Model of an ion on its third red and first blue sidebands with a Kerr term: bounds on ⟨σz⟩

A doublet (σz = ±1, σ₊ = σ₋† = |↑⟩⟨↓|) couples to an untruncated oscillator a. In units of a's quantum,
H = a†a + 0.5σz + 0.25a†²a² + 0.05(a³σ₊ + a†³σ₋) + 0.6(a†σ₊ + aσ₋).
Enclose ⟨σz⟩ in the lowest of the states that H connects to |0,↓⟩ (no quanta).

Bounds, which may include a small safety margin, are rounded outwards (lower ones down, upper ones up), and pivots are rounded down. Widths come from the printed numbers.

a³σ₊ annihilates |0,↓⟩, and a†σ₊ and a†³σ₋ alternately generate |0,↓⟩, |1,↑⟩, |4,↓⟩, |5,↑⟩, |8,↓⟩, …. In this chain d(n) = ⟨n|H|n⟩ and β(n) = ⟨n−1|H|n⟩², counting sites from 0.
|4j,↓⟩: d(2j) = 4j − 0.5 + 0.25(4j)(4j−1) = 4j² + 3j − 0.5, β(2j) = 0.0025(4j)(4j−1)(4j−2).
|4j+1,↑⟩: d(2j+1) = (4j+1) + 0.5 + 0.25(4j+1)(4j) = 4j² + 5j + 1.5, β(2j+1) = 0.36(4j+1).
Thus d = −0.5, 1.5, 6.5, 10.5, 21.5, 27.5, 44.5, 52.5, … and β = 0, 0.36, 0.06, 1.8, 0.84, 3.24, 3.3, 4.68, ….

The lowest state is a trial state for H + εσz, whose lowest level therefore obeys E(ε) ≤ E(0) + ε⟨σz⟩. So E(0) is needed from above, and E(±ε) from below. The state ψ = (100, −28, 1) has Σψ² = 10785 and Σdψ² = −5000 + 1176 + 6.5 = −3817.5, and the links subtract 2(2800√0.36 + 28√0.06) ≥ 3373.7, so ⟨H⟩ ≤ (−3817.5 − 3373.7)/10785 ≤ −0.6667. Its own value of σz, (−10000 + 784 − 1)/10785 ≈ −0.855, is no bound.

For ε = 0.05, d(2j) = 4j² + 3j − 0.55 and d(2j+1) = 4j² + 5j + 1.55. For any weight q > 0, a link can lower the energy by at most qψ(n)² + (β/q)ψ(n−1)², by a completed square. So H ≥ diag R, with R(n) = d(n) − q(n) − β(n+1)/q(n+1) and q(0) = 0. The weights q(2j) = 0.25(4j)(4j−1) and q(2j+1) = 2(4j+1) give
R(2j) = 4j² + 3j − 0.55 − 0.25(4j)(4j−1) − 0.18 = 4j − 0.73,
R(2j+1) = 4j² + 5j + 1.55 − 2(4j+1) − 0.01(4j+2) = 4j² − 3.04j − 0.47.
Beyond site 3, R(n) ≥ R(4) = 7.27 ≥ x = −0.7101, so there the pivots of H − x, eliminated inwards by p(n) = d(n) − x − β(n+1)/p(n+1), are at least q(n). From q(4) = 14, rounding down:
p(3): 11.2601 − 0.84/14 → 11.2001
p(2): 7.1601 − 1.8/11.2001 → 6.9993
p(1): 2.2601 − 0.06/6.9993 → 2.2515
p(0): 0.1601 − 0.36/2.2515 → 0.0002
All are positive, so E(0.05) ≥ −0.7101.

For ε = −0.05, d(2j) = 4j² + 3j − 0.45 and d(2j+1) = 4j² + 5j + 1.45. The same q gives R(2j) = 4j − 0.63 and R(2j+1) = 4j² − 3.04j − 0.57. Beyond site 3, R(n) ≥ R(4) = 7.37 ≥ x = −0.6244, and from q(4) = 14:
p(3): 11.0744 − 0.84/14 → 11.0144
p(2): 7.1744 − 1.8/11.0144 → 7.0109
p(1): 2.0744 − 0.06/7.0109 → 2.0658
p(0): 0.1744 − 0.36/2.0658 → 0.0001
So E(−0.05) ≥ −0.6244.

Hence ⟨σz⟩ ≥ (−0.7101 + 0.6667)/0.05 = −0.868 and ⟨σz⟩ ≤ (−0.6667 + 0.6244)/0.05 = −0.846. With more digits in the energies:
last site kept | ε | lower | upper | width/range of σz
1 | ±0.1 | −0.881 | −0.828 | 0.027
1 | ±0.01 | −1.01 | −0.71 | 0.15
1 | ±0.001 | −2.30 | 0.59 | 1.4
3 | ±0.1 | −0.868 | −0.844 | 0.012
3 | ±0.01 | −0.8577 | −0.8553 | 0.0012
3 | ±0.001 | −0.85672 | −0.85633 | 2.0e-4
5 | ±0.1 | −0.868 | −0.844 | 0.012
5 | ±0.01 | −0.8577 | −0.8553 | 0.0012
5 | ±0.001 | −0.85665 | −0.85641 | 1.2e-4

The curvature −E″(0) ≈ 0.23 adds about 0.23|ε| to the width at small ε, while errors in the energies are divided by |ε|. From the row with last site 5 and ε = ±0.001, −0.85665 ≤ ⟨σz⟩ ≤ −0.85641.